Which solvable potential comes closest to a sum of two powers?

In the continuum in three dimensions, H = −∇² + V(r) (ħ = 1, mass ½), with V(r) = r − 15/r. With n radial nodes, bound the levels (n = 0, ℓ = 0), (n = 1, ℓ = 0), (n = 0, ℓ = 2) and (n = 2, ℓ = 0) by pointwise comparison with solvable potentials. Errors, in brackets, are relative to the kinetic energy.

Bounds are rounded outwards (lower ones down, upper ones up). Errors and the gap come from the printed numbers.

Let U be V plus the centrifugal term. If U − W ≥ c everywhere, min–max puts each level above c plus W's level, and U − W ≤ c puts it below. Each c is proved in interval arithmetic, for rounded parameters. Only some of the forms tried are listed. On each side the last is the best, leaving aside any that barely improves on a simpler one. Errors are measured from the middle of the node count's interval.

For n = 0, ℓ = 0, U = r − 15/r, and a validated node count gives −56.05024 < E < −56.05023, with a kinetic energy near 56.4.
- The Coulomb form, W = s(s − 1)/r² − b/r, has the level −b²/(2n + 2s)². With s = 1 and b = 15: W = −15/r and U − W ≥ 0, tightest at r = 0. Adding −(15/2)² ≈ −56.250 gives E ≥ −56.25 (0.35%).
- From below, the search found no gain from moving s away from 1 in the Coulomb form.
- The oscillator form, W = s(s − 1)/r² + b²r², has the level b(4n + 2s + 1). With s = 1 and b = 17.1: W = 292.41r² and U − W ≤ −75.99, tightest at r ≈ 0.30. Adding 17.1·3 ≈ 51.30 gives E ≤ −24.6 (56%).
- The trigonometric Rosen–Morse form, W = s(s − 1)α²/sin²(αr) − bα cot(αr), has the level −b²/(2n + 2s)² + α²(n + s)² inside a wall at π/α. With α = 0.45, s = 1 and b = 15: W = −6.75 cot(0.45r) and U − W ≤ 0, tightest at r = 0. Adding 0.45² − (15/2)² ≈ −56.04750 gives E ≤ −56.0475 (0.0048%).
- From above, the search found no gain from moving s away from 1 in the oscillator form.
The gap is 0.36%. This is how far the two best curves lie from U:
r | 0.038 | 0.089 | 0.18 | 0.31 | 0.5
probability inside r | 2% | 15% | 51% | 84% | 98%
Coulomb, below | 0.038 | 0.089 | 0.180 | 0.310 | 0.500
trigonometric Rosen–Morse, above | 0.0005 | 0.001 | 0.002 | 0.004 | 0.008

For n = 1, ℓ = 0, U = r − 15/r, and a validated node count gives −13.27237 < E < −13.27236, with a kinetic energy near 14.8.
- Coulomb, with s = 1 and b = 15.3: W = −15.3/r and U − W ≥ 1.095, tightest at r ≈ 0.55. Adding −(15.3/4)² ≈ −14.631 gives E ≥ −13.54 (1.8%).
- Oscillator, with s = 1 and b = 1.67: W = 2.7889r² and U − W ≤ −14.75, tightest at r ≈ 1.4. Adding 1.67·7 ≈ 11.69 gives E ≤ −3.0 (69%).
- Trigonometric Rosen–Morse, with α = 0.44, s = 1 and b = 15: W = −6.6 cot(0.44r) and U − W ≤ 0.01956, tightest at r ≈ 0.91. Adding 0.88² − (15/4)² ≈ −13.28810 gives E ≤ −13.2685 (0.026%).

For n = 0, ℓ = 2, U = r − 15/r + 6/r², and a validated node count gives −4.92212 < E < −4.92211, with a kinetic energy near 7.46.
- Coulomb, with s = 3 and b = 16.2: W = 6/r² − 16.2/r and U − W ≥ 2.19, tightest at r ≈ 1.1. Adding −(16.2/6)² ≈ −7.290 gives E ≥ −5.10 (2.4%).
- Oscillator, with s = 3 and b = 1.72: W = 6/r² + 2.9584r² and U − W ≤ −15.108, tightest at r ≈ 1.4. Adding 1.72·7 ≈ 12.040 gives E ≤ −3.06 (25%).
- Trigonometric Rosen–Morse, with α = 0.41, s = 3.01 and b = 15.2: W = 1.01702181/sin²(0.41r) − 6.232 cot(0.41r) and U − W ≤ −0.06068, tightest at r ≈ 0.71. Adding 1.2341² − (15.2/6.02)² ≈ −4.85220 gives E ≤ −4.9128 (0.12%).

For n = 2, ℓ = 0, U = r − 15/r, and a validated node count gives −4.5382 < E < −4.5381, with a kinetic energy near 7.82.
- Coulomb, with s = 1 and b = 16.2: W = −16.2/r and U − W ≥ 2.19, tightest at r ≈ 1.1. Adding −(16.2/6)² ≈ −7.290 gives E ≥ −5.10 (7.2%).
- Trigonometric Rosen–Morse, with α = 0.42, s = 1 and b = 15: W = −6.3 cot(0.42r) and U − W ≤ 0.1487, tightest at r ≈ 1.8. Adding 1.26² − (15/6)² ≈ −4.6624 gives E ≤ −4.513 (0.32%).

By these comparisons, the step from (n = 1, ℓ = 0) up to (n = 0, ℓ = 2) is between 8.16 and 8.63, which proves their order.